Moment hierarchy for the spin-1/2 XYZ model in a field on the square-hexagon-dodecagon lattice with the short diagonals of its hexagons, J = (1, 1, 1, 1), η = 0.5, Δ = −0.3, h = 1.2

Spins 1/2 with Pauli matrices X, Y, Z sit on the infinite square-hexagon-dodecagon lattice with the short diagonals of its hexagons. Its 2D cell has twelve sites (A1 to A12), and A12(0,1) is A12 shifted by (0,1) cells. Each cell's 30 bonds form four symmetry classes:
class 1, J₁ = 1: A1–A7, A2–A5, A3–A4, A6–A11, A8–A12, A9–A10 (making dimers)
class 2, J₂ = 1: A1–A12(0,1), A2–A6, A3–A9(1,0), A4–A10(1,0), A5–A11, A7–A8(0,1) (making dimers)
class 3, J₃ = 1: A1–A2, A3–A7, A4–A5, A6–A9, A8–A11, A10–A12 (making dimers)
class 4, J₄ = 1: A1–A3, A1–A5, A2–A4, A2–A7, A3–A5, A4–A7, A6–A8, A6–A10, A8–A10, A9–A11, A9–A12, A11–A12 (short diagonals, making triangles)
H = Σ J (XᵢXⱼ + η YᵢYⱼ + Δ ZᵢZⱼ) − h Σ Zᵢ counts each bond once, with η = 0.5, Δ = −0.3 and h = 1.2. Bound the ground-state energy per site, e.

Bounds and proved ranges are rounded outwards (lower ends down, upper ends up). Gaps and percentages come from the printed numbers.

Let x₁, x₂, x₃, x₄ be the means of ⟨XX⟩ over each class, y₁, y₂, y₃, y₄ those of ⟨YY⟩ over each class, z₁, z₂, z₃, z₄ those of ⟨ZZ⟩ over each class and m that of ⟨Z⟩ over the sites. Then e = 0.5 x₁ + 0.5 x₂ + 0.5 x₃ + x₄ + 0.25 y₁ + 0.25 y₂ + 0.25 y₃ + 0.5 y₄ − 0.15 z₁ − 0.15 z₂ − 0.15 z₃ − 0.3 z₄ − 1.2 m. Let each bond take the field 0.24 |J| from each end. One bond splits into blocks with ZZ = −1 and 1, with levels −1.2, 1.8, −0.3 ± √0.4804. Term by term, e ≥ −(5/2) × 1.2 = −3.0000.

Any state bounds e from above. These repeat a unit along the given cell vectors, perhaps with commuting or disjoint gates on top, so that interval arithmetic can evaluate them on the infinite lattice.
optimized unit | repeated by | e ≤
24 unentangled spins | (1,0) (1,−2) | −1.9566
twelve spins with 30 commuting gates exp(−iθSᶻSᶻ), one a bond, in local axes | (1,0) (0,1) | −1.9946
two 12-site clusters | (1,0) (1,−2) | −1.9982
one 12-site cluster joined by two 4-site gates | (1,0) (0,1) | −2.0093

The matrix ⟨P†Q⟩ over any list of operators is positive semidefinite in every state. A ground state averaged over symmetries keeps its energy, so entries can be equated under translations and 12 point operations, and many vanish or coincide by spin symmetries and time reversal. Optimizing over the remaining entries, or moments, is a semidefinite program, whose dual certificate is verified in interval arithmetic. The list is centred on A1, with 1 included, and reach is the sum of an operator's sites' distances from the centre, in bonds. For example, with A1, A7, A12(0,1), A2 as sites 0 to 3, the matrix's real part includes
P \ Q | X₀ | X₁ | X₂ | iZ₀Y₂ | iZ₀Y₃
X₀ | 1 | x₁ | x₂ | y₂ | y₃
X₁ | x₁ | 1 | ⟨X₁X₂⟩ | 0 | 0
X₂ | x₂ | ⟨X₁X₂⟩ | 1 | −z₂ | 0
iZ₀Y₂ | y₂ | 0 | −z₂ | 1 | ⟨Y₂Y₃⟩
iZ₀Y₃ | y₃ | 0 | 0 | ⟨Y₂Y₃⟩ | 1

rung | operators added (how many) | moments | e ≥ | relative gap to −2.0093 | seconds
1 | X, Y, Z to reach 1 (18); H's own bond strings to reach 1 (15) | 68 | −2.0800 | 3.5% | <0.1
2 | X, Y, Z to reach 3 (78); H's own bond strings to reach 3 (63) | 1040 | −2.0331 | 1.2% | 0.8
3 | other Pauli strings on bonds to reach 2 (54) | 1373 | −2.0205 | 0.56% | 2
4 | X, Y, Z to reach 6 (282); other Pauli strings on bonds to reach 4 (156) | 4406 | −2.0174 | 0.40% | 36

Starting from rung 3's −2.0205, each group of operators is either dropped or extended by one shell, and the extensions' gains were used to choose rung 4:
operators | e ≥ if dropped | next reach (how many) | moments | e ≥ if extended
X, Y, Z | −2.0399 | 4 (126) | 1892 | −2.0193
H's own bond strings | −2.0300 | 4 (78) | 1631 | −2.0205
other Pauli strings on bonds | −2.0331 | 3 (126) | 2110 | −2.0192
Dropping X, Y, Z costs most, 0.0194 or 173% of that rung's gap.

Rung 4 raises the −3.0000 found by hand to −2.0174, with a separate certificate that isn't printed. So −2.0174 ≤ e ≤ −2.0093, which is 0.0527 to 0.0608 below the unentangled state's −1.9566. Diagonalizing 12 sites with periods (1,0) (0,1) gives an uncertified −2.0138. Minimizing and maximizing a mean under rung 3 and e ≤ −2.0093 bounds it too.
symmetry-averaged mean | rung 4, uncertified | best trial state | proved range
x₁ | −0.122 | −0.111 | −0.258 to 0.002
x₂ | −0.192 | −0.138 | −0.361 to −0.078
x₃ | −0.093 | −0.075 | not run
x₄ | −0.105 | −0.083 | not run
y₁ | 0.087 | 0.091 | not run
y₂ | 0.130 | 0.118 | not run
y₃ | 0.074 | 0.073 | not run
y₄ | 0.078 | 0.077 | not run
z₁ | 0.911 | 0.949 | not run
z₂ | 0.923 | 0.955 | not run
z₃ | 0.907 | 0.944 | not run
z₄ | 0.908 | 0.945 | not run
m | 0.947 | 0.969 | 0.867 to 0.983
XX on A1–A8(0,1) (2 steps) | 0.097 | not run | −0.026 to 0.236
XX on A1–A4 (2 steps) | 0.154 | not run | 0.040 to 0.312
XX on A1–A6(0,1) (3 steps) | −0.093 | not run | −0.270 to 0.007
XX on A1–A9 (3 steps) | −0.041 | not run | not run
XX on A1–A3(−1,0) (4 steps) | 0.027 | not run | not run

At other values of h, rung 3 and a state with commuting gates, its repeating unit and angles chosen afresh for each row, give these bounds, beside some of the rung's uncertified means:
h | e ≥ | e ≤ | relative gap | m | XX on A1–A8(0,1)
0.45 | −1.4009 | −1.3754 | 1.9% | 0.61 | 0.27
0.7 | −1.5834 | −1.5463 | 2.4% | 0.79 | 0.22
0.95 | −1.7927 | −1.7541 | 2.2% | 0.88 | 0.16
1.45 | −2.2587 | −2.2415 | 0.77% | 0.96 | 0.07
1.7 | −2.5013 | −2.4888 | 0.50% | 0.98 | 0.05
2.2 | −2.9920 | −2.9844 | 0.25% | 0.99 | 0.04